A two-dimensional donor in a disc with a magnetic field: Temple and Lehmann bounds

In effective atomic units, H = ½(−i∇ + A)² − 1/r acts in the 2D continuum region r < 4, with ψ = 0 at r = 4. The vector potential A_φ = 0.25r describes a uniform field B = 0.5. States go as e^(imφ). Enclose E, the lowest level with m = −1. Levels are counted within that sector.

Bounds, including intermediate ones, are rounded outwards (lower ones down, upper ones up). Gaps and percentages come from the printed numbers.

If E < ρ ≤ E₂, the second level, then (H − E)(H − ρ) ≥ 0. That gives Temple's E ≥ ⟨H⟩ − variance/(ρ − ⟨H⟩) whenever ⟨H⟩ < ρ. Here ½(m/r + A_φ)² = 0.5/r² − 0.25 + 0.03125r². The terms −0.25 + 0.03125r² are at least −0.25. Removing the wall at r = 4 lowers every level, to the Coulomb level n = 1 + 3/2 = 5/2, so E₂ ≥ −1²/(2·2.5²) − 0.25 = −0.3300. A share 0.38 of the kinetic energy holds −1/r above its level n = 3/2, −(2/9)/0.38. The other 0.62 sees the empty cavity, whose second level exceeds 1.538, so E₂ ≥ 0.62·1.538 − (2/9)/0.38 − 0.25 ≥ 0.1187. The tangent 1/r ≤ (3/8)/r² + 2/3 turns the empty cavity's Bessel order 1 into 1/2. That function's second positive zero exceeds 6.283, so E₂ ≥ 6.283²/32 − 2/3 − 0.25 ≥ 0.3169. Rounding down, take ρ = 0.3.

Put r = 4x and write the radial function as r f(x). On 0 < x < 1,
  Hf = [−x f″ − 3f′ − (8 + 8x − 16x³)f]/(32x).
The measure is x³ dx, and f needs f(1) = 0. The first three basis functions are
  f₁ = 1 − x,  Hf₁ = −(5/32)/x + (1/4)x + ½x² − ½x³
  f₂ = x − x²,  Hf₂ = −(3/32)/x + (1/4)x² + ½x³ − ½x⁴
  f₃ = x² − x³,  Hf₃ = −1/4 + (7/32)x + (1/4)x³ + ½x⁴ − ½x⁵
i, j | ⟨fᵢ, fⱼ⟩ | ⟨fᵢ, Hfⱼ⟩ | ⟨Hfᵢ, Hfⱼ⟩
1, 1 | 1/60 | −23/13440 | 1963/645120
1, 2 | 1/105 | 1/8064 | 7417/2365440
2, 2 | 1/168 | 47/40320 | 26657/7096320
1, 3 | 1/168 | 13/20160 | 44437/14192640
2, 3 | 1/252 | 43/31680 | 23111/5591040
3, 3 | 1/360 | 1321/887040 | 7133/1464320

Alone, f₁ has ⟨H⟩ = −23/224 ≈ −0.103 and variance 0.1720. Subtracting 0.1720/0.403 ≈ 0.427 gives E ≥ −0.530.
The 2×2 secular equation 3456ε² − 2796ε − 817 = 0 has roots −0.22796 and 1.0370 (rounded up), so E ≤ −0.22796. Lehmann's vector, which maximizes the Temple bound, is near
  f = 3f₁ − 2f₂ = 3 − 5x + 2x²,
  Hf = −(9/32)/x + (3/4)x + x² − (5/2)x³ + x⁴,
with ⟨H⟩ = −493/2400 ≈ −0.2054 and variance 0.03819. Subtracting 0.03819/0.5054 ≈ 0.0756 gives E ≥ −0.2810.
The 3×3 secular equation 743424ε³ − 2682240ε² + 1098692ε + 430235 = 0 has roots −0.24070, 0.78470 and 3.0640 (rounded up), so E ≤ −0.24070. Lehmann's vector is near
  f = 7f₁ − 11f₂ + 5f₃ = 7 − 18x + 16x² − 5x³,
  Hf = −(1/16)/x − 5/4 + (91/32)x + (3/4)x² − (31/4)x³ + 8x⁴ − (5/2)x⁵,
with ⟨H⟩ = −25583/106304 ≈ −0.240659 and variance 5.644e-4. Subtracting 5.644e-4/0.5407 ≈ 0.001044 gives E ≥ −0.24171.

More polynomials close the gap, which is given relative to Δ = E₂ − E ≈ 1.02:
functions | Ritz upper | Temple with Ritz's vector | Lehmann lower | gap/Δ | seconds
1 | −0.10 | −0.53 | −0.53 | 0.42 | 0.002
2 | −0.227 | −0.328 | −0.278 | 0.050 | 0.002
3 | −0.24070 | −0.24227 | −0.24162 | 9.0e-4 | 0.003
4 | −0.240774 | −0.240825 | −0.240805 | 3.0e-5 | 0.004
6 | −0.2407767 | −0.2407791 | −0.2407780 | 1.3e-6 | 0.008
8 | −0.240776761921 | −0.240776761976 | −0.240776761945 | 2.4e-11 | 0.01

The lower bound that each floor gives, with three functions (the last is min Hψ/ψ for a polynomial with one node):
floor | ρ | Lehmann
free atom | −0.33 | no bound
shared kinetic energy | 0.1187 | −0.242111
inverse-square tangent | 0.3169 | −0.241589
local energy | 0.77 | −0.241156
At ρ = 0.3, raising the lower bound from −0.24162 to −0.240776761945 closes 92% of the 3-function gap.

Local-energy bounds on the lowest level at five values of m:
m | lower | upper
1 | 0.2592 | 0.2593
0 | −1.9885 | −1.9884
−1 | −0.2408 | −0.2407
−2 | 0.0611 | 0.0612
−3 | 0.3426 | 0.3427
So E lies above the lowest level of m = 0, and below every level of m = 1, −2 and −3.